Rydberg blockade on a triangulated polyhedron with 20 vertices, at detuning Δ = 6

Among 20 atoms, the blockaded pairs are the path 1–2–…–20, 1–4, 1–8, 1–15, 2–4, 2–6, 2–7, 2–8, 3–5, 3–6, 4–14, 4–15, 5–10, 5–12, 5–14, 6–9, 6–10, 7–9, 8–15, 8–17, 9–17, 9–20, 10–12, 10–20, 11–19, 11–20, 12–14, 12–19, 13–16, 13–19, 14–16, 15–17, 16–18, 16–19, 17–20, 18–20. No such pair may be doubly excited. In units of half the Rabi frequency, H = −Σ σˣᵢ − Δk on the allowed configurations, where k counts excited atoms and Δ = 6. Bound the lowest energy E₀.

Bounds, including those on Hψ/ψ, ⟨k⟩ and the cliques' levels, are rounded outwards (lower ones down, upper ones up) unless marked ≈. Widths come from the printed bounds.

Keeping the blockade only inside the cliques {1,2,8}, {3,4,5}, {6,7,9}, {10,11,12}, {13,19}, {14,15,16}, {17,18,20} enlarges the space, which can only lower the energy. Each clique is then a superatom whose drive grows as √size, with lowest level −(6 + √(36 + 4×3))/2 > −6.465 and −(6 + √(36 + 4×2))/2 > −6.317, so E₀ ≥ −6×6.465 − 6.317 = −45.107.

Off-diagonal elements are ≤ 0, so E₀ ≥ min Hψ/ψ for any ψ > 0 (Barta). The N(k) configurations with k excitations leave at most F(k) atoms free to be excited. Take ψ = 2.2ᵏ. Then Hψ/ψ (last column) is lowest for an excited set that leaves the most free:
k | N | such a set | its free atoms | F | −k/2.2 − 6k − 2.2F ≥
0 | 1 | {} | {1…20} | 20 | −44
1 | 20 | {1} | {3,5,6,7,9…14,16…20} | 15 | −39.46
2 | 136 | {1,3} | {7,9…14,16…20} | 12 | −39.31
3 | 378 | {1,3,7} | {10…14,16…20} | 10 | −41.37
4 | 422 | {1,3,7,10} | {13,14,16,17,18,19} | 6 | −39.02
5 | 182 | {1,3,7,10,14} | {17,18,19} | 3 | −38.88
6 | 33 | {1,3,7,10,14,17} | {19} | 1 | −40.93
7 | 2 | {1,3,7,10,14,17,19} | {} | 0 | −45.19
So this ψ gives E₀ ≥ −45.19. From above, ψ = 14ᵏ weights the rows by N×196ᵏ, mostly k = 6 (7.7%) and k = 7 (92.0%). The unrounded weights give ⟨k⟩ ≥ 6.918, so E₀ ≤ −(6 + 2/14)⟨k⟩ ≤ −42.49.

Now let ψ be any function of k. Barta gives E₀ ≥ −43.24 if every ratio r(k) = ψ(k+1)/ψ(k) has F(k)r(k) ≤ 43.24 − 6k − k/r(k−1). Rounding each down:
  r(0) = 43.24/20 → 2.162
  r(1) = (43.24 − 6 − 1/2.162)/15 → 2.451
  r(2) = (43.24 − 12 − 2/2.451)/12 → 2.535
  r(3) = (43.24 − 18 − 3/2.535)/10 → 2.405
  r(4) = (43.24 − 24 − 4/2.405)/6 → 2.929
  r(5) = (43.24 − 30 − 5/2.929)/3 → 3.844
  r(6) = (43.24 − 36 − 6/3.844)/1 → 5.679
and finally 43.24 − 42 − 7/5.679 ≈ 0.0074 ≥ 0. This is a tridiagonal eigenproblem with squared off-diagonals (k+1)F(k) = 20, 30, 36, 40, 30, 18, 7. Rayleigh's upper bound replaces F(k) by its mean (k+1)N(k+1)/N(k), giving 20, 2²×136/20 ≈ 27.2, 3²×378/136 ≈ 25.0, 4²×422/378 ≈ 17.9, 5²×182/422 ≈ 10.8, 6²×33/182 ≈ 6.53, 7²×2/33 ≈ 2.97.

Or each excited atom brings its own factor:
atoms | neighbours | factor | true occupation ≈
1, 3, 7, 11, 13, 18 | 1: {2,4,8,15} | 2.87 | 0.49
2, 19 | 2: {1,3,4,6,7,8} | 2.87 | 0.49
4, 6, 8, 12, 16, 20 | 4: {1,2,3,5,14,15} | 0.71 | <0.0001
5, 9, 10, 14, 15, 17 | 5: {3,4,6,10,12,14} | 2.87 | 0.49
Of the 1174 configurations, none is worse than the first of these three:
  {4,6,8,12,16,20} excited, none free: −36 − 6/0.71 ≥ −44.451
  none excited, all free: −14×2.87 − 6×0.71 ≥ −44.440
  {2,5,9,11,13,15,18} excited, none free: −42 − 7/2.87 ≥ −44.440
So E₀ ≥ −44.451, against −45.19 with one factor.

Barta's and Rayleigh's bounds, each optimized separately, with parameters counted after symmetry and widths relative to the 1.1362 that driving provably gains below −42:
  ψ(k), from the two tridiagonal eigenvalues (7 parameters): [−43.2341, −42.4990], 65%
  a factor per excited atom (4 parameters): [−44.4395, −42.9047], 135%
  × a function of k (10 parameters): [−43.2282, −42.9242], 27%
  × a factor per free atom (14 parameters, 0.2 s): [−43.1415, −43.1276], 1.2%
  × second-neighbour pair factors (24 parameters, 0.2 s): [−43.1370, −43.1350], 0.18%
  eigenvector (all 1174 configurations): [−43.1363, −43.1362]

With 24 parameters, the ψ found by minimizing ⟨H⟩ has min Hψ/ψ ≈ −85.89, while Barta's best ψ has ⟨H⟩ ≈ −43.11.

Eigenvectors also give E₀ ≥ −41.4331 at Δ = 5.75 and −44.843 at 6.25. By concavity in Δ, the ground state's ⟨k⟩ lies between 4(43.1362 − 41.4331) = 6.8124 and 4(44.843 − 43.1362) = 6.8272. So a measurement finds one of the 2 maximum independent sets with probability ≥ ⟨k⟩ − 6 ≥ 0.8124 (numerically 0.83).